Density-matrix conditions for a C₁₂H₁₂ non-Kekulé diradical with one square in the Hubbard model

The molecule is C₁₂H₁₂, with the SMILES [CH2]C([CH2])=CC(C=C)=CC1=CC=C1. Its 12 carbons, numbered in that order, have one π orbital each, and the 12 bonds are 1–2–3, 4–5–6–7, 8–9–10–11–12, 2–4, 5–8 and 9–12. The Hamiltonian is H = −t Σ hᵢⱼ + U Σ nᵢ↑nᵢ↓, where hᵢⱼ = Σσ (c†ᵢσ cⱼσ + h.c.) hops along a bond. Here t = 1 and U = 3, so energies are in units of t.

We bound E₀, the lowest energy of this finite lattice model with 12 π electrons and any spin, by minimizing ⟨H⟩ under conditions that every two-electron density matrix obeys. The dual solutions are verified in interval arithmetic.

Bounds are rounded outwards (lower ones down, upper ones up, after a tiny safety margin that can shift even round values). Gaps, gains and their percentages come from the printed numbers.

The Hückel levels are ±2.249, ±1.956, ±1.514, ±0.831, ±0.361 and 0 (twice), so 12 free electrons leave an open shell, with two in the two orbitals at 0. The best determinant found, with Sᶻ = 1, gives E₀ ≤ −6.762 and a Lanczos vector of spin 1 over 853,776 determinants gives E₀ ≤ −7.673, a correlation energy of 0.911.

Averaged over spin rotations and the four permutations of the atoms that preserve H, the one- and two-electron density matrices have 2967 distinct entries, which fix ⟨H⟩ and are tied by ⟨Σnᵢ⟩ = 12 and ⟨c†c(Σnᵢ − 12)⟩ = 0. Condition D asks for ⟨A†A⟩ ≥ 0 for every combination A of products cc, which gives blocks of 78 singlet and 66 triplet pairs. Alone, it lets all 66 electron pairs take the ground state of two electrons with the one-body terms divided by 11. That energy is at least −0.3843 for a singlet and −0.3824 for a triplet, so E₀ ≥ 66×(−0.3843) = −25.3638. This puts 8.88 electrons in one orbital.

Q does the same for c†c†, and G for c†c less a constant, with 144 charge and 144 spin operators. T1 and T2 ask for ⟨A†A + AA†⟩ ≥ 0 with A made of ccc or of c†cc, in which three-electron terms cancel. Here their terms lie on at most two atoms or on one of the 15 connected triples. Symmetry splits the blocks further.

conditions | largest block | seconds | E₀ ≥ | gap/correlation energy
DQ | 57 | 8.0 | −10.250 | 283%
DG | 102 | 23 | −8.111 | 48%
DQG | 102 | 26 | −8.044 | 41%
DQG + T1 | 113 | 31 | −7.923 | 27%
DQG + T2 terms within a bond | 102 | 26 | −8.044 | 41%
DQG + T2 terms on any two atoms | 286 | 40 | −7.907 | 26%
DQG + T1 + T2 | 349 | 64 | −7.824 | 17%

The optima found violate the missing conditions by these lowest eigenvalues, for A with a unit vector of coefficients over distinct products of spin orbitals.

optimum | Q (singlet, triplet) | G (charge, spin) | T1 (spin ½, 3/2) | T2 (spin ½, 3/2)
D | −4.9, −4.9 | −25, −44 | −4.0, −2.2 | −19, −18
DQ | imposed | −0.66, −0.63 | −0.12, −0.050 | −0.66, −0.57
DG | −0.071, −0.0088 | imposed | −0.057, −0.025 | −0.081, −0.031
DQG | imposed | imposed | −0.017, −0.023 | −0.025, −0.031
DQG + T1 | imposed | imposed | imposed | −0.037, −0.018

A most violated T2 operator at the DQG optimum has 0%, 33% and 67% of its weight on one, two and three atoms. Of the 0.220 that T1 and T2 gain together, T1 alone brings 55% and T2 within bonds 0%. Taking one block out of DQG lowers its unrounded bound by 0.331 for G's spin block, 0.142 for G's charge block, 0.061 for D's singlets and 0.061 for Q's singlets, and by under 0.001 for D's triplets or Q's triplets. Some of the uncertified optimal moments compare with the symmetry-averaged trial state's as follows.

moment | DQ | DQG | all five | trial state
⟨n₁↑n₁↓⟩ | 0.042 | 0.068 | 0.071 | 0.075
⟨n₂↑n₂↓⟩ | 0.072 | 0.141 | 0.151 | 0.152
⟨n₄↑n₄↓⟩ | 0.059 | 0.106 | 0.119 | 0.125
⟨n₅↑n₅↓⟩ | 0.068 | 0.134 | 0.148 | 0.153
⟨n₆↑n₆↓⟩ | 0.061 | 0.122 | 0.127 | 0.128
⟨h₁₂⟩ | 1.155 | 1.050 | 1.052 | 1.073
⟨h₂₄⟩ | 0.720 | 0.862 | 0.856 | 0.793
⟨h₄₅⟩ | 1.314 | 1.107 | 1.153 | 1.202
⟨h₅₆⟩ | 0.692 | 0.806 | 0.771 | 0.737
⟨h₅₈⟩ | 0.817 | 0.919 | 0.921 | 0.865
⟨S₁·S₂⟩ | −0.763 | −0.315 | −0.297 | −0.294
⟨S₂·S₄⟩ | −0.279 | −0.200 | −0.173 | −0.145
⟨S₄·S₅⟩ | −0.886 | −0.297 | −0.308 | −0.327
⟨S₅·S₆⟩ | −0.268 | −0.171 | −0.141 | −0.121
natural occupation 5 | 1.816 | 1.557 | 1.542 | 1.593
natural occupation 6 | 1.000 | 1.000 | 1.000 | 1.000
natural occupation 7 | 1.000 | 1.000 | 1.000 | 1.000
natural occupation 8 | 0.184 | 0.443 | 0.458 | 0.407

As U varies, the first three rungs give these lower bounds.

U | best determinant | trial spin | E₀ ≤ | DQ | DG | DQG | last gap/correlation energy
−4 | −29.112 | 0 | −30.452 | −264.001 | −31.060 | −30.938 | 36%
1 | −11.107 | 1 | −11.312 | −12.068 | −11.398 | −11.381 | 34%
2 | −8.633 | 1 | −9.272 | −11.023 | −9.534 | −9.488 | 34%
4 | −5.439 | 1 | −6.452 | −9.631 | −7.012 | −6.939 | 48%
8 | −2.926 | 1 | −3.783 | −7.943 | −4.437 | −4.384 | 70%
16 | −1.490 | 1 | −2.001 | −6.091 | −2.499 | −2.479 | 94%